A lower bound on the ¹S energy of Ba⁴⁸⁺ from three moments of the distance between electrons

In Ba⁴⁸⁺, N = 8 electrons move around a fixed nucleus of charge Z = 56. In atomic units their nonrelativistic Hamiltonian is H = Σ h_i + Σ 1/r_ij, with h = −½∇² − Z/r and the second sum over the 28 pairs. We bound E, the lowest energy with total spin S = 0, orbital angular momentum L = 0 and even parity, in the continuum and not just in a basis set. H conserves those and the z components of S and L, so we fix them all. States and levels of H always mean those of this sector. Working is shown rounded, but the final bounds have been verified in interval arithmetic from the exact integrals. Bounds on E are rounded outwards, and the windows between them come from the printed numbers. Some other working uses unrounded values, so its last digits may not match, and a number printed as zero may only be small.

Shells and pairs
The levels of h are −Z²/2n², which is −1568 for the K shell (1s) and −392 for the L shell (2s and 2p). Call everything orthogonal to them external, or X. There h ≥ −Z²/18 = −174.2. The lowest occupation of the shells is K²L⁶, with a one-electron energy of −(7/4)Z² = −5488. It has two ¹S terms, from the configurations A = 1s² 2s² 2p⁴ and B = 1s² 2p⁶.

The mean of any function of r₁₂ in a pair state is a combination of the direct and exchange radial integrals F^k and G^k of its k-th Legendre component. For Z = 1 these are:
integral | r₁₂ | 1/r₁₂ | 1/r₁₂²
F⁰(1s,1s) | 35/16 | 5/8 | 2/3
F⁰(1s,2s) | 1007/162 | 17/81 | 0.09007
G⁰(1s,2s) | −896/19683 | 16/729 | 512/10935
F⁰(1s,2p) | 2549/486 | 59/243 | 0.08833
G¹(1s,2p) | −896/2187 | 112/2187 | 256/3645
F⁰(2s,2s) | 2167/256 | 77/512 | 4/105
F⁰(2s,2p) | 2001/256 | 83/512 | 17/420
G¹(2s,2p) | −837/256 | 45/512 | 3/56
F⁰(2p,2p) | 1815/256 | 93/512 | 11/210
F²(2p,2p) | −165/256 | 45/512 | 2/21

They scale as 1/Z, Z and Z². Here are the pair states at Z = 56, with the mean number of pairs that the ¹S terms have in each.
pair | number in A | number in B | integrals | ⟨r₁₂⟩ | ⟨1/r₁₂⟩ | ⟨1/r₁₂²⟩
1s² ¹S | 1 | 1 | F⁰ | 0.03906 | 35.00 | 2091
1s2s ¹S | 1 | 0 | F⁰ + G⁰ | 0.1102 | 12.98 | 429.3
1s2s ³S | 3 | 0 | F⁰ − G⁰ | 0.1118 | 10.52 | 135.6
1s2p ¹P° | 2 | 3 | F⁰ + (1/3)G¹ | 0.09122 | 14.55 | 350.4
1s2p ³P° | 6 | 9 | F⁰ − (1/3)G¹ | 0.09610 | 12.64 | 203.6
2s² ¹S | 1 | 0 | F⁰ | 0.1512 | 8.422 | 119.5
2s2p ¹P° | 2 | 0 | F⁰ + (1/3)G¹ | 0.1201 | 10.72 | 182.9
2s2p ³P° | 6 | 0 | F⁰ − (1/3)G¹ | 0.1590 | 7.438 | 70.93
2p² ¹S | 4/3 | 1 | F⁰ + (2/5)F² | 0.1220 | 12.14 | 283.7
2p² ³P | 3 | 9 | F⁰ − (1/5)F² | 0.1289 | 9.188 | 104.5
2p² ¹D | 5/3 | 5 | F⁰ + (1/25)F² | 0.1261 | 10.37 | 176.2
The pairs 2s² ¹S and 2p² ¹S have the same symmetry. The element between them, −G¹(2s,2p)/√3, is 0.03371 for r₁₂, −2.842 for 1/r₁₂ and −96.99 for 1/r₁₂². That is all that connects A and B.

The upper bound
Summed over the pairs, the repulsion is 35.00 + 12.98 + 3·10.52 + 2·14.55 + 6·12.64 + 8.422 + 2·10.72 + 6·7.438 + (4/3)·12.14 + 3·9.188 + (5/3)·10.37 = 320.0 in A, likewise 339.1 in B, and −2.8 between them. The lower eigenvalue of that matrix is 319.6, so the hydrogenic state has the energy −5168.4. With Z − q in place of Z in its orbitals, it has −(7/4)(Z² − q²) + 5.707(Z − q). That is least at q = 1.63, and gives E ≤ −5173.0. Hydrogenic orbitals with the separate charges 55.6 for 1s, 54.1 for 2s and 52.7 for 2p, made orthogonal in order of n, give E ≤ −5175.2 from A alone.

A first lower bound
Bazley's inequality says that 1/r₁₂ ≥ Π(Π r₁₂ Π)⁻¹Π for any projector Π on pair states. For each pair we may choose Π according to where the other electrons are, since that commutes with everything that acts on the pair. Take Π to project on the KK, KL or LL pair states, whichever makes the number of K electrons 2. The resulting Hamiltonian conserves the occupation of the shells. With two K electrons, each pair within the K and L shells keeps a repulsion of 1/⟨r₁₂⟩. The exception is 2s² ¹S with 2p² ¹S, whose 2 × 2 matrix has to be inverted. That gives them 7.050 and 8.735, with −1.948 between them. All other pairs keep nothing.

In K²L⁶ the repulsion kept is 25.60 + 9.075 + 3·8.943 + 2·10.96 + 6·10.41 + 7.050 + 2·8.325 + 6·6.288 + (4/3)·8.735 + 3·7.758 + (5/3)·7.927 = 255.4 in A, likewise 270.3 in B, and −1.9 between them. The lower eigenvalue of that matrix is 255.2, which gives an energy of −5232.8. In K²L⁵X, the K and L electrons must have spin 1/2. Of such terms, 1s² 2s² 2p³ ²D° keeps the least repulsion, 25.60 + 9.075 + 3·8.943 + (3/2)·10.96 + (9/2)·10.41 + 7.050 + (3/2)·8.325 + (9/2)·6.288 + (3/2)·7.758 + (3/2)·7.927 = 196.1. In the same way, each other occupation that occurs in the sector has a floor under its energy.
occupation | one-electron energy ≥ | lowest term | repulsion kept | floor
K²L⁵X | −5270.2 | 1s² 2s² 2p³ ²D° | 196.1 | −5074.1
K²L⁴X² | −5052.4 | 1s² 2s² 2p² with 1s² 2p⁴ ³P | 145.6 | −4906.9
KL⁷ | −4312.0 | – | 0 | −4312.0
KL⁶X | −4094.2 | – | 0 | −4094.2
KL⁵X² | −3876.4 | – | 0 | −3876.4
L⁸ | −3136.0 | – | 0 | −3136.0
L⁷X | −2918.2 | – | 0 | −2918.2
L⁶X² | −2700.4 | – | 0 | −2700.4
Of the remaining occupations that symmetry doesn't rule out, K²L³X³ has the lowest floor, −4731.7.
Every floor is higher, so E ≥ −5232.9.

Spending the spare energy
The other occupations have energy to spare, and we can trade it for more repulsion in the lowest one. Write V = 1/r₁₂, W = Π(Π r₁₂ Π)⁻¹Π and Q = 1 − Π. Bazley's inequality loses Δ = ΠVΠ − W. For any operator Y, expanding (1 − r₁₂Y)†V(1 − r₁₂Y) ≥ 0 gives V ≥ Y + Y† − Y†r₁₂Y. With Y = (1 − τ)W + τVΠ, that is V ≥ ΠVΠ − (1 − τ)²Δ + τ(QVΠ + ΠVQ). The last term takes the pair out of Π, and we remove it by completing a square with any κ > 0:
V ≥ ΠVΠ − (1 − τ)²Δ − τ²σ²/κ − κQ, where σ² = ΠV²Π − (ΠVΠ)².
The best τ is Δκ/(Δκ + σ²), which recovers τΔ. In return, a pair that is outside Π now attracts with strength κ. We use this only where the other electrons' shells are those of K²L⁶ less a pair in Π, with its own κ and τ for KK, KL and LL pairs, and keep Bazley's inequality elsewhere.

For example, 1s2p ³P° has Δ = 12.64 − 1/0.09610 = 2.23 and σ² = 203.6 − 12.64² = 43.8. For small κ a class of pairs recovers about κΔ²/σ². Summed over the pairs:
pairs | Δ | σ² | Δ²/σ² in A
KK | 9.40 | 866 | 0.10
KL | 29.2 in A, 30.9 in B | 875 in A, 810 in B | 0.98
LL | 26.0 in A, 28.5 in B, −0.894 between | 616 in A, 653 in B, −38.6 between | 1.1

Each other occupation pays for every pair whose removal leaves the same shells as removing a pair from K²L⁶. Its spare energy, the height of its floor above −5232.8, has to cover both that payment and the gain in the bound.
occupation | spare energy | payment
K²L⁵X | 158.7 | 2κ_KL + 5κ_LL
K²L⁴X² | 326.0 | κ_LL
KL⁷ | 920.8 | 7κ_KK + 21κ_KL
KL⁶X | 1139 | κ_KK + 6κ_KL
KL⁵X² | 1356 | κ_KL
L⁸ | 2097 | 28κ_KK
L⁷X | 2315 | 7κ_KK
L⁶X² | 2532 | κ_KK

The occupation with the least to spare for each payment is K²L⁵X. A unit of its spare energy buys at first 0.98/2 = 0.49 from KL pairs or 1.1/5 = 0.22 from LL pairs. It pays nothing for KK pairs, so only the other occupations limit κ_KK. We optimize the prices in several forms, to two digits, and note which occupation has the least left over.
form | κ_KK | κ_KL | κ_LL | least left over | gain
all equal | 19 | 19 | 19 | K²L⁵X | 24.5
only KK pairs | 74 | 0 | 0 | L⁸ | 4.2
only KK and KL pairs | 21 | 36 | 0 | KL⁷ | 17.7
only KK and LL pairs | 74 | 0 | 28 | K²L⁵X | 18.2
all free | 51 | 25 | 16 | K²L⁵X | 27.1

The proof
KK pairs: σ²/κ is 866/51 = 17.0, so take τ = 0.36 ≈ 9.40/(9.40 + 17.0). The loss is 0.64²·9.40 + 0.36²·17.0 = 6.05.
KL pairs: σ²/κ is 875/25 = 35.0, so take τ = 0.46 ≈ 29.2/(29.2 + 35.0). The loss is 0.54²·29.2 + 0.46²·35.0 = 15.9 in A, 15.9 in B.
LL pairs: σ²/κ is 616/16 = 38.5, so take τ = 0.40 ≈ 26.0/(26.0 + 38.5). The loss is 0.60²·26.0 + 0.40²·38.5 = 15.5 in A, 16.8 in B, −0.707 between.
So K²L⁶ keeps a repulsion of 282.5 in A, 300.4 in B and −2.1 between them, with the lower eigenvalue 282.3, for an energy of −5205.7. After paying, the lowest other floors are −5074.1 − 2·25 − 5·16 = −5204.1 for K²L⁵X, −4312.0 − 7·51 − 21·25 = −5194.0 for KL⁷ and −4906.9 − 16 = −4922.9 for K²L⁴X².

Result
−5205.8 ≤ E ≤ −5175.2. The window of 30.6 is 9.6% of the hydrogenic state's repulsion, where Bazley's inequality alone left 57.7.